Certifying the spin gap of a C₁₄H₁₄ hydrocarbon with one hexagon in the Hubbard model

The molecule is C₁₄H₁₄, with the SMILES C=CC=CC=C1C=CC(=CC=C)C=C1. Its 14 carbons, numbered in that order, have one π orbital each, and the 14 bonds are 1–2–…–12, 13–14, 6–14 and 9–13. The Hamiltonian is H = −t Σ hᵢⱼ + U Σ nᵢ↑nᵢ↓, where hᵢⱼ = Σσ (c†ᵢσ cⱼσ + h.c.) hops along a bond. Here t = 1 and U = 2, so energies are in units of t.

For 14 π electrons in this finite lattice model, E(M) is the lowest energy with Sᶻ = M, that is, with total spin at least M. Is the ground state a singlet, and by what margin?

Bounds are rounded outwards (lower ones down, upper ones up). Gaps and ratios come from the rounded numbers.

The Hückel levels are ±2.232, ±1.837, ±1.582, ±1.201, ±1, ±0.821 and ±0.156, so 14 free electrons close a shell below a gap of 0.312. Atom by atom, the frontier orbitals are (0.39, 0.06, −0.38, −0.12, 0.36, 0.18, −0.17, −0.20, 0.13, 0.42, −0.07, −0.44, −0.20, −0.17) at −0.156 and (0.39, −0.06, −0.38, 0.12, 0.36, −0.18, −0.17, 0.20, 0.13, −0.42, −0.07, 0.44, 0.20, −0.17) at 0.156. Atoms 1, 3, 5, 7, 9, 11 and 14 form one sublattice, against seven in the other, so Lieb's theorem gives S = 0, but not the size of the gap.

Free electrons have −17.66 at M = 0 and −17.35 at M = 1. With the interaction, matrix-product states of bond dimension 200 give E(0) ≤ −11.784 and E(1) ≤ −11.631.

The trial states suggest Δ = E(1) − E(0) ≈ 0.153, but a positive lower bound on Δ needs a lower bound on E(1) above −11.784. We minimize ⟨H⟩ over moments for which ⟨A†B⟩ is a positive semidefinite matrix, and verify the dual solution in interval arithmetic. The sector enters as ⟨A†Z⟩ = 0 for Z = Σnᵢ − 14 and, for M = 1, the total Sᶻ − 1. Moments are averaged over particle–hole conjugation and the symmetry (7↔14, 8↔13). Rung 0 draws A and B from 1, cᵢσ, nᵢ, nᵢ↑nᵢ↓, cᵢ↑cᵢ↓ and the spins Sᵢ, and each later rung adds a family, all together with adjoints, spin-rotated images and i ↔ j.

rung | added | moments | seconds | E(0) ≥ | E(1) ≥ | Δ ≥ | Δ ≤
0 | – | 325 and 574 | 0.4 | −17.659 | −17.347 | −5.563 | 6.028
1 | nᵢ↓cᵢ↑ on the 14 atoms | 424 and 779 | 0.6 | −12.510 | −12.180 | −0.396 | 0.879
2 | Sᶻᵢcⱼ↑ + S⁻ᵢcⱼ↓ on the 14 bonds | 765 and 1496 | 2.3 | −12.129 | −11.880 | −0.096 | 0.498
3 | Sᶻᵢcₖ↑ + S⁻ᵢcₖ↓ on the 16 pairs i, k two bonds apart | 1367 and 2738 | 12 | −11.989 | −11.809 | −0.025 | 0.358
4 | c†ⱼ↓cᵢ↑cᵢ↓ on the 14 bonds | 2098 and 4255 | 39 | −11.982 | −11.797 | −0.013 | 0.351

No rung proves Δ > 0: the last leaves 0.166 between the bounds on E(1), which is 1.1 times the expected gap. The differences of each rung's two lower bounds, 0.330, 0.249, 0.180 and 0.185 from rung 1 on, are only estimates. At rung 2, a rotation-invariant mixture with only ⟨S²⟩ ≥ 2 has 765 moments and gives E(1) ≥ −12.129, a loss of 0.249.

Some uncertified moments at rung 4, beside the symmetry-averaged trial states', are:

moment | M = 0, optimum | M = 0, trial | M = 1, optimum | M = 1, trial
⟨Sᶻ₁⟩ | 0.000 | 0.000 | 0.196 | 0.202
⟨Sᶻ₂⟩ | 0.000 | 0.000 | −0.041 | −0.058
⟨Sᶻ₃⟩ | 0.000 | 0.000 | 0.167 | 0.191
⟨Sᶻ₄⟩ | 0.000 | 0.000 | −0.020 | −0.043
⟨Sᶻ₅⟩ | 0.000 | 0.000 | 0.142 | 0.162
⟨Sᶻ₆⟩ | 0.000 | 0.000 | 0.022 | 0.017
⟨Sᶻ₇⟩ | 0.000 | 0.000 | 0.027 | 0.019
⟨Sᶻ₈⟩ | 0.000 | 0.000 | 0.043 | 0.042
⟨h₁₂⟩ | 1.482 | 1.538 | 1.411 | 1.446
⟨h₂₃⟩ | 1.029 | 0.971 | 1.092 | 1.070
⟨h₃₄⟩ | 1.272 | 1.305 | 1.131 | 1.116
⟨h₄₅⟩ | 1.178 | 1.147 | 1.295 | 1.335
⟨h₅₆⟩ | 1.074 | 1.092 | 0.901 | 0.830
⟨h₆₇⟩ | 1.003 | 1.000 | 1.088 | 1.129
⟨h₇₈⟩ | 1.407 | 1.425 | 1.314 | 1.307
⟨h₈₉⟩ | 0.994 | 0.992 | 1.083 | 1.117

For other values of U the first rungs give these lower bounds on Δ.

U | E(0) ≤ | E(1) ≤ | difference | rung 1 | rung 2
1 | −14.437 | −14.230 | 0.207 | 0.024 | 0.117
4 | −8.053 | −7.937 | 0.116 | −1.001 | −0.421
8 | −4.584 | −4.499 | 0.085 | −1.096 | −0.505
16 | −2.386 | −2.339 | 0.047 | −0.716 | −0.329